A quantum Hall bilayer at total filling 4/5 of graphene's N = 2 Landau level, with bare Coulomb repulsion

Spin-polarized electrons, half in each of two infinite planes, are confined to graphene's N = 2 Landau level, at total filling ν = 4/5, with no tunnelling. Lengths are in magnetic lengths ℓ, and energies in e²/ℓ. The pair potential is v(r) = 1/r, with transform v̂(k) = 2π/k. The level's form factor is F = 1 − (3/4)x + (1/16)x², with x = k². Between the layers it is v_o = v(√(r² + d²)), for separations d = 0.3, 0.6 and 2. We bound ε, the least interaction energy per particle less the uniform mean field, in this projected model.

Bounds are rounded outwards: lower ones and their terms down, and upper ones (the trial states' energies) up. Gaps and percentages come from the printed numbers.

A particle has on average aₘ ≥ 0 partners of relative angular momentum m in its own layer, and bₘ ≥ 0 in the other. The guiding centres Rⱼ have three nonnegative structure factors s = ⟨|Σⱼσⱼ exp(ik·Rⱼ)|²⟩/N, averaged over angles. In s₊, σ = 1 and the mean density's peak is removed; in s₋, σ = ±1 by layer; and in sₓ, σ flips the layer. With [f] = ∫s f exp(−x/2) dx, x = k² and Laguerre's Lₘ(x),

aₘ = 4/5 − 2(−1)ᵐ + ([Lₘ]₊ + [Lₘ]₋)/2, bₘ = 4/5 + ([Lₘ]₊ − [Lₘ]₋)/2, [Lₘ]ₓ = (−1)ᵐ(2 − bₘ).

The last relation holds because swapping a pair's labels is, by the statistics, swapping its positions. Likewise aₘ = 0 for even m. With U_± = F²(v̂ ± v̂_o)/(8π), ε = ε₀ + ([U₊]₊ + [U₋]₋)/2, where ε₀ = −½∫(U₊ + U₋) exp(−x/2) dx = −0.35495, rounded down. Since s ≥ 0, any W ≤ U has [W] ≤ [U], and any Y ≥ 0 has [Y] ≥ 0. A certificate is a W whose moment the constraints bound from below. Interval arithmetic proves each inequality for all x > 0.

d = 0.3.
W₊ = 0.017425L₀ + 0.01128L₂ + 0.00926L₃ + 0.00474L₄ + 0.0002L₅ = 0.042905 − 0.0703x + 0.0695x²/2 − 0.03022x³/6 + 0.00574x⁴/24 − 0.0002x⁵/120 ≤ U₊
W₋ = 0.016435L₀ + 0.01125L₂ + 0.00926L₃ + 0.00462L₄ + 0.0002L₅ = 0.041765 − 0.06976x + 0.06875x²/2 − 0.02974x³/6 + 0.00562x⁴/24 − 0.0002x⁵/120 ≤ U₋
Y = 0.00001L₀ ≥ 0

x | 0.5 | 1 | 1.6 | 2.1 | 2.4 | 4 | 8.4 | 9.6
U₊ | 0.2625 | 0.0425 | 0.0005 | 0.0255 | 0.0509 | 0.1936 | 0.0970 | 0.0218
W₊ | 0.0158 | 0.0026 | 0.0003 | 0.0065 | 0.0125 | 0.0549 | 0.0401 | 0.0099
U₋ | 0.0277 | 0.0063 | 0.0001 | 0.0055 | 0.0116 | 0.0564 | 0.0397 | 0.0095
W₋ | 0.0149 | 0.0017 | −0.0006 | 0.0054 | 0.0115 | 0.0537 | 0.0396 | 0.0077
Y | 0.00001 | 0.00001 | 0.00001 | 0.00001 | 0.00001 | 0.00001 | 0.00001 | 0.00001

So [W₊]₊ + [W₋]₋ − [Y]ₓ = 0.09364 − 0.08581ν + 0.001b₀ + 0.00003b₂ + 0.01852a₃ + 0.00012b₄ + 0.0004a₅, and ε ≥ −0.35495 + 0.01249 = −0.34246.

d = 0.6.
W₊ = 0.0261L₀ + 0.0169L₂ + 0.0141L₃ + 0.0072L₄ + 0.00055L₅ = 0.06485 − 0.10765x + 0.1079x²/2 − 0.0484x³/6 + 0.00995x⁴/24 − 0.00055x⁵/120 ≤ U₊
W₋ = 0.0249L₀ + 0.0167L₂ + 0.0141L₃ + 0.007L₄ + 0.00055L₅ = 0.06325 − 0.10645x + 0.1065x²/2 − 0.0476x³/6 + 0.00975x⁴/24 − 0.00055x⁵/120 ≤ U₋
Y = 0.0001L₀ ≥ 0

x | 0.5 | 1 | 1.6 | 1.9 | 2.5 | 4 | 7.9 | 9.5
U₊ | 0.2400 | 0.0378 | 0.0005 | 0.0104 | 0.0515 | 0.1626 | 0.1106 | 0.0220
W₊ | 0.0235 | 0.0035 | 0.0003 | 0.0050 | 0.0226 | 0.0826 | 0.0780 | 0.0172
U₋ | 0.0502 | 0.0110 | 0.0002 | 0.0041 | 0.0227 | 0.0874 | 0.0761 | 0.0160
W₋ | 0.0224 | 0.0025 | −0.0006 | 0.0040 | 0.0214 | 0.0810 | 0.0755 | 0.0102
Y | 0.0001 | 0.0001 | 0.0001 | 0.0001 | 0.0001 | 0.0001 | 0.0001 | 0.0001

So [W₊]₊ + [W₋]₋ − [Y]ₓ = 0.1388 − 0.1297ν + 0.0013b₀ + 0.0002b₂ + 0.0282a₃ + 0.0002b₄ + 0.0011a₅, and ε ≥ −0.3550 + 0.0175 = −0.3375.

d = 2.
W₊ = 0.033255L₀ + 0.02148L₂ + 0.018505L₃ + 0.00929L₄ + 0.001035L₅ = 0.083565 − 0.14081x + 0.143085x²/2 − 0.066015x³/6 + 0.014465x⁴/24 − 0.001035x⁵/120 ≤ U₊
W₋ = 0.032995L₀ + 0.02145L₂ + 0.018505L₃ + 0.00929L₄ + 0.001035L₅ = 0.083275 − 0.14075x + 0.143055x²/2 − 0.066015x³/6 + 0.014465x⁴/24 − 0.001035x⁵/120 ≤ U₋

x | 0.5 | 1 | 1.7 | 4 | 7.5 | 7.7 | 7.9 | 10
U₊ | 0.1804 | 0.0277 | 0.0018 | 0.1273 | 0.1128 | 0.1034 | 0.0937 | 0.0049
W₊ | 0.0297 | 0.0039 | 0.0018 | 0.1063 | 0.1124 | 0.1033 | 0.0936 | −0.0082
U₋ | 0.1098 | 0.0211 | 0.0016 | 0.1227 | 0.1119 | 0.1026 | 0.0930 | 0.0049
W₋ | 0.0294 | 0.0036 | 0.0016 | 0.1060 | 0.1117 | 0.1026 | 0.0929 | −0.0094

So [W₊]₊ + [W₋]₋ = 0.17736 − 0.16713ν + 0.00026b₀ + 0.00003b₂ + 0.03701a₃ + 0.00207a₅, and ε ≥ −0.3550 + 0.0218 = −0.3332.

Upper bounds come from Hartree–Fock states. In a coherent one every electron is in the layers' even superposition, and in a staggered one each layer has its own shifted copy of the pattern.

State | d = 0.3 | d = 0.6 | d = 2
coherent uniform occupation | −0.2599 | −0.243 | −0.206
coherent stripes | −0.2996 (period 5.7) | −0.282 (period 5.7) | −0.239 (period 5.8)
coherent triangular Wigner crystal | −0.3074 (of holes) | −0.289 (of holes) | −0.245 (of holes)
coherent triangular crystal of 2-particle bubbles | −0.2992 (of holes) | −0.282 (of holes) | −0.240 (of holes)
coherent triangular crystal of 3-particle bubbles | −0.2829 (of holes) | −0.266 (of holes) | −0.228 (of holes)
staggered stripes | −0.2897 (period 8.2) | −0.285 (period 6.2) | −0.283 (period 5.6)
staggered triangular Wigner crystal | −0.2694 | −0.267 | −0.264
staggered square Wigner crystal | −0.2745 | −0.272 | −0.269
staggered square crystal of 2-particle bubbles | −0.2907 | −0.290 | −0.289

Optimized lower bounds follow, first from the pair constraints up to a given m, and last with one group of them left out.

Constraints | d = 0.3 | d = 0.6 | d = 2 | Time
s ≥ 0 alone | −0.3550 | −0.355 | −0.355 | –
m ≤ 1 | −0.3550 | −0.355 | −0.355 | 0.08 s
m ≤ 3 | −0.3510 | −0.350 | −0.349 | 0.2 s
m ≤ 5 | −0.3425 | −0.338 | −0.334 | 0.2 s
m ≤ 7 | −0.3416 | −0.336 | −0.332 | 0.2 s
m ≤ 11 | −0.3413 | −0.336 | −0.332 | 0.4 s
m ≤ 15 | −0.3413 | −0.336 | −0.332 | 0.5 s
m ≤ 19 | −0.3413 | −0.336 | −0.331 | 0.8 s
m ≤ 19 without the statistics' zeros | −0.3414 | −0.337 | −0.333 | –
m ≤ 18 without aₘ ≥ 0 | −0.3538 | −0.354 | −0.354 | –
m ≤ 19 without bₘ ≥ 0 | −0.3417 | −0.336 | −0.331 | –
m ≤ 19 without sₓ ≥ 0 | −0.3413 | −0.336 | −0.331 | –

With gaps relative to the best trial energy:
At d = 0.3, −0.3413 ≤ ε ≤ −0.3074 (11%).
At d = 0.6, −0.336 ≤ ε ≤ −0.290 (16%).
At d = 2, −0.331 ≤ ε ≤ −0.289 (15%).

The first amplitudes at the relaxations' optima are uncertified, and 0 means under 0.0005.

m | 0 | 1 | 2 | 3 | 4 | 5 | 6 | 7
pseudopotential Vₘ in a layer | 0.545 | 0.400 | 0.394 | 0.346 | 0.291 | 0.244 | 0.218 | 0.199
d = 0.3, Vₘ across | 0.490 | 0.386 | 0.361 | 0.321 | 0.278 | 0.241 | 0.216 | 0.198
d = 0.3, aₘ | 0 | 0.81 | 0 | 0 | 0 | 3.97 | 0 | 2.42
d = 0.3, bₘ | 0 | 2.37 | 0 | 2.16 | 0 | 0.30 | 0 | 0
d = 0.6, Vₘ across | 0.445 | 0.367 | 0.336 | 0.300 | 0.265 | 0.236 | 0.213 | 0.196
d = 0.6, aₘ | 0 | 1.07 | 0 | 0 | 0 | 1.97 | 0 | 4.78
d = 0.6, bₘ | 0 | 2.14 | 0 | 1.65 | 1.77 | 0.04 | 0 | 0
d = 2, Vₘ across | 0.305 | 0.276 | 0.253 | 0.233 | 0.216 | 0.201 | 0.188 | 0.177
d = 2, aₘ | 0 | 1.21 | 0 | 0 | 0 | 1.23 | 0 | 5.08
d = 2, bₘ | 0 | 2.00 | 0 | 1.40 | 2.54 | 0 | 0 | 0